Magnetization steps of spins 1 on an octahedron with a bridging site beside each edge

All 18 sites have spin s = 1. H = Σ J Sᵢ·Sⱼ over 36 bonds:
J = 1 on the path 1–2–…–6, 1–3, 1–4, 1–5, 1–7, 1–8, 1–9, 1–10, 2–5, 2–6, 2–7, 2–11, 2–12, 2–13, 3–6, 3–8, 3–11, 3–14, 3–15, 4–6, 4–9, 4–14, 4–16, 4–17, 5–10, 5–12, 5–16, 5–18, 6–13, 6–15, 6–17, 6–18
Bound the lowest energy E(S) of each total spin. With M the total Sᶻ, which M are provably the ground state's in H − hM?

Bounds on E(S) are rounded outwards (lower ones down, upper ones up), and the largest ε is rounded up. Gaps, steps and percentages come from the printed numbers.

The polarized state has E(18) = 36×1 = 36. A magnon Σ uᵢS⁻ᵢ lowers this by ε if εuᵢ = Σⱼ J sⱼ(uᵢ − uⱼ). Here Σⱼ J sⱼ is 8 on {1…6} and 2 on {7…18}, which leads to ε(ε − 2)⁶(ε − 6)(ε² − 10ε + 12)³(ε² − 12ε + 18)² = 0. The largest ε is the top root of ε² − 12ε + 18, just under 10.2427 (2-fold). With each spin split into 2s spins 1/2, magnons are bosons whose hard cores and SᶻSᶻ repulsion (J > 0) only raise the energy, so E(18 − k) ≥ 36 − 10.2427k, and ε is the saturation field.

For S = 12, split H − 6.5M into solvable pieces and their symmetry images, whose minima add up to a lower bound. S(A) sums the spins on the sites A, and a ⊗ b → c gives the sizes of two spins and of their sum. M′ is a piece's own M:
  0.75 S₁·S(7,8,9,10) − 3M′ is least at 1 ⊗ 4 → 3: 0.75×(−5) − 3×3 = −12.75 [6 images]
  0.1875 S(1,2,3)² − 0.375M′ is least at spin 0: 0.1875×0 − 0.375×0 = 0 [8 images]
  0.125 S(1,2,7)² − 0.5M′ is least at spin 1: 0.125×2 − 0.5×1 = −0.25 [12 images]
Bonds in several pieces get their full J: 2×0.375 + 0.25 = 1 on 1–2; 0.75 + 0.25 = 1 on 1–7 (and bonds equivalent by symmetry). The pieces' fields total 3 + 4×0.5 + 4×0.375 = 6.5 on 1…6; 2×3 + 0.5 = 6.5 on 7…18. Subtract the squares' s(s+1) terms, 18. The sum is −6×12.75 − 12×0.25 − 18 = −97.5, so at M = S, E(S) ≥ −97.5 + 6.5S.

A moment bound minimizes ⟨H⟩ requiring only ⟨O†O⟩ ≥ 0 for spin polynomials O of a given degree (at degree 3, scalars and vectors on connected sites), and that S² acts as S(S+1) in the moments used. From degree 2 it also uses two facts about a sector's lowest state: ⟨[H, Sᵢ·Sⱼ×Sₖ]⟩ = 0, and ⟨[O, [H, O]]⟩ ≥ 0 for O = Σ c Sᵢ·Sⱼ. At S = 12 the sizes are 9 (<0.1 s), 339 (0.8 s) and 2175 (16 s) moments. Certified bounds on E(S), with the pieces retuned for each S:
S | multiplets | magnons ≥ | pieces ≥ | degree 1 ≥ | degree 2 ≥ | degree 3 ≥ | trial ≤
17 | 17 | 25.757 | 25.000 | −11.632 | 25.622 | 25.757 | 25.758
16 | 153 | 15.514 | 14.000 | −17.666 | 16.228 | 16.462 | 16.486
15 | 951 | 5.271 | 4.571 | −22.714 | 7.815 | 8.136 | 8.172
14 | 4539 | −4.971 | −4.572 | −26.791 | 0.378 | 0.774 | 0.862
13 | 17,595 | −15.214 | −12.667 | −29.925 | −6.088 | −5.630 | −5.467
12 | 57,324 | −25.457 | −19.500 | −32.181 | −11.583 | −11.056 | −10.873
11 | 160,548 | −35.699 | −25.429 | −33.684 | −15.941 | −15.281 | −14.844
10 | 392,598 | −45.942 | −29.429 | −34.622 | −19.239 | −18.534 | −18.010
9 | 847,382 | −56.185 | −33.429 | −35.191 | −21.689 | −20.928 | −20.415
8 | 1,626,322 | −66.427 | −36.000 | −35.535 | −23.369 | −22.543 | −21.846
7 | 2,787,966 | −76.670 | −36.000 | −35.742 | −24.364 | −23.550 | −22.722
6 | 4,276,350 | −86.913 | −36.000 | −35.865 | −24.695 | −23.977 | −23.256
5 | 5,860,206 | −97.156 | −36.000 | −35.935 | −24.783 | −24.058 | −22.968
4 | 7,131,024 | −107.398 | −36.000 | −35.973 | −24.825 | −24.076 | −22.840
3 | 7,596,144 | −117.641 | −36.000 | −35.991 | −24.840 | −24.070 | −22.801
2 | 6,857,307 | −127.884 | −36.000 | −35.998 | −24.835 | −24.053 | −22.769
1 | 4,805,595 | −138.126 | −36.000 | −36.000 | −24.812 | −24.031 | −22.755
0 | 1,730,787 | −148.369 | −36.000 | −36.001 | −24.777 | −24.006 | −22.842

Relative to the spectrum's width, about 36 + 23.256 = 59.256, the worst gaps to the trial energies are 212% for magnons (at S = 0), 24% for pieces (at S = 8), 63% for degree 1 (at S = 17), 3.5% for degree 2 (at S = 2) and 2.2% for degree 3 (at S = 2).

M = S is lowest wherever its trial energy − hS is below the lower bound − hS′ of every other spin S′. That proves these steps below saturation:
  M = 11 between h = −14.844 + 18.534 = 3.69 and −11.056 + 14.844 = 3.788
  M = 12 between h = −10.873 + 15.281 = 4.408 and −5.63 + 10.873 = 5.243
  M = 13 between h = −5.467 + 11.056 = 5.589 and 0.774 + 5.467 = 6.241
  M = 14 between h = 0.862 + 5.63 = 6.492 and 8.136 − 0.862 = 7.274
  M = 15 between h = 8.172 − 0.774 = 7.398 and 16.462 − 8.172 = 8.29
  M = 16 between h = 16.486 − 8.136 = 8.35 and 25.757 − 16.486 = 9.271
  M = 17 between h = 25.758 − 16.462 = 9.296 and 36 − 25.758 = 10.242
The widest of these, at 17/18 of the full M, spans 9.2% of the saturation field. The table leaves M = 0, 1, 2, 3, 4, 5, 6, 7, 8, 9 and 10 undecided.